Jaynes–Cummings–Hubbard model on the chain of linked triangles at filling 1

Each site of the infinite chain of linked triangles (each triangle has a base AA and a tip B, and a link joins each base to the next) holds any number of photons a, and one two-level atom with lowering operator σ, so that n = a†a + σ†σ counts excitations. An A site (2/3 of all) has 1 tip bond, 1 base bond and 1 link bond, and a B site has 2 tip bonds.
H = −Σ_tip K_ij − 2 Σ_base K_ij − ½ Σ_link K_ij + Σ u_i, with K_ij = a_i†a_j + h.c. and u = 8σ†σ − 16(a†σ + σ†a).
Bound e, the lowest energy per site at mean density ⟨n⟩ = 1.

Bounds and percentage ranges are rounded outwards (lower ends down, upper ends up), and the tail's coefficients down. Gaps and other percentages come from the printed numbers.

Anderson's bound writes H as a sum of overlapping cluster Hamiltonians h, each at least its lowest level. A chemical potential handles the density: replacing u by v = u + 11n shifts e by 11. Each h conserves N = Σ n, so small N can be diagonalized (levels at or near the minimum are rounded down, to certified floors). For the tail of large N, h is bounded by a sum of one-site floors, since ±K_ij ≤ n_i + n_j, and a tangent to the lower polariton, 4 − √(16 + 256n), gives u ≥ −1681/196 − (256/49)n.
A tip bond, from A to B, has h = −K₁₂ + (2/7)v₁ + ½v₂. For N = 0…7 the lowest levels are 0, −1.248, −1.8396, −1.411, −0.595, 0.465, 1.695, 3.054. For whole n the floor is (223/343)n − 2.4505 ≥ 0.65n − 2.4505 on A and (185/98)n − 4.2883 ≥ 0.65n − 4.2883 on B, so h ≥ 0.65N − 6.7388, which is at least −1.5388 from N = 8 on.
A base bond has h = −2K₁₂ + (4/7)(v₁ + v₂). For N = 0…4 the lowest levels are 0, −2.144, −3.3105, −3.091, −2.243. For whole n the floor is (446/343)n − 4.9009 ≥ 1.3n − 4.9009 on each end, so h ≥ 1.3N − 9.8018, which is at least −3.3018 from N = 5 on.
A link bond has 1/4 times the h of a base bond.
So e ≥ −11 + 2/3 × (−1.8396) + 1/3 × (−3.3105) + 1/3 × (−0.8277) ≥ −13.606.

Trial states bound e from above. The best Gutzwiller product of one-site states that was found has probabilities P(0), P(1), … ≈ 0.175, 0.631, 0.174, 0.019, 0.001, <0.001, … with |⟨a⟩| = 0.79 and |⟨σ⟩| = 0.39 on A, and 0.181, 0.725, 0.090, 0.004, <0.001, … with |⟨a⟩| = 0.64 and |⟨σ⟩| = 0.36 on B. From its unrounded amplitudes, on-site energy −11.384 and hopping −1.711 give e ≤ −13.095. Products of clusters of 2 and 1 sites, holding all the base bonds, give −13.151. Matrix-product states of bond dimension 2, 4, 8 and 12 give −13.221, −13.289, −13.295 and −13.295.

In the table, a cluster's bonds first have equal weights within a class, each with its share of its ends. Then each u, n and bond gets its own weight. The chemical potential is optimized for every entry. Sectors up to the listed N (lower for a row's smaller clusters) are certified one by one, on symmetric states, which hold the lowest level by Perron–Frobenius. A star is all the bonds at one site. A star's rim is the bonds among its tips. An asterisk means that the tail's floor is reached, so a higher N could do better. Gaps from the reweighted bounds to −13.295 are relative to T = 1.58, the size of the hopping energy in the matrix-product state.
clusters | sites | N ≤ | states in the largest sector | e ≥ (equal) | e ≥ (reweighted) | gap | seconds
bonds | 2, 2, 2 | 18 | 72 | −13.604 | −13.596 | 19% | 0.7
pairs of adjacent bonds of one class + base bonds + link bonds | 3, 2, 2 | 19 | 742 | −13.512 | −13.507 | 13% | 2
triangles + link bonds | 3, 2 | 13 | 352 | −13.452 | −13.452 | 9.9% | 1
stars | 4, 3 | 25 | 41800 | −13.559* | −13.378* | 5.3% | 56
stars with their rims | 4, 3 | 25 | 41800 | −13.396* | −13.372* | 4.9% | 48

For the stars with their rims, leaving the weights of n, of u or of the bonds unoptimized gives −13.391, −13.392 or −13.390. With all weights free, also making equivalent sites agree on every P(n) up to n = 4 gives −13.346. Thus −13.346 ≤ e ≤ −13.295, and the Gutzwiller bound is too high by 12% to 16% of T.

With the hopping scaled by s, using reweighted triangles + link bonds:
s | e ≥ | Gutzwiller e ≤
1/4 | −12.554 | −12.492
1/2 | −12.745 | −12.498
3/4 | −13.053 | −12.715
5/4 | −13.913 | −13.555
3/2 | −14.416 | −14.063
2 | −15.506 | −15.165
As e is concave in s, the true hopping energy at s = 1 is at least (−15.506 + 13.295)/1 = −2.211 and at most (−13.295 + 12.745)/0.5 = −1.1.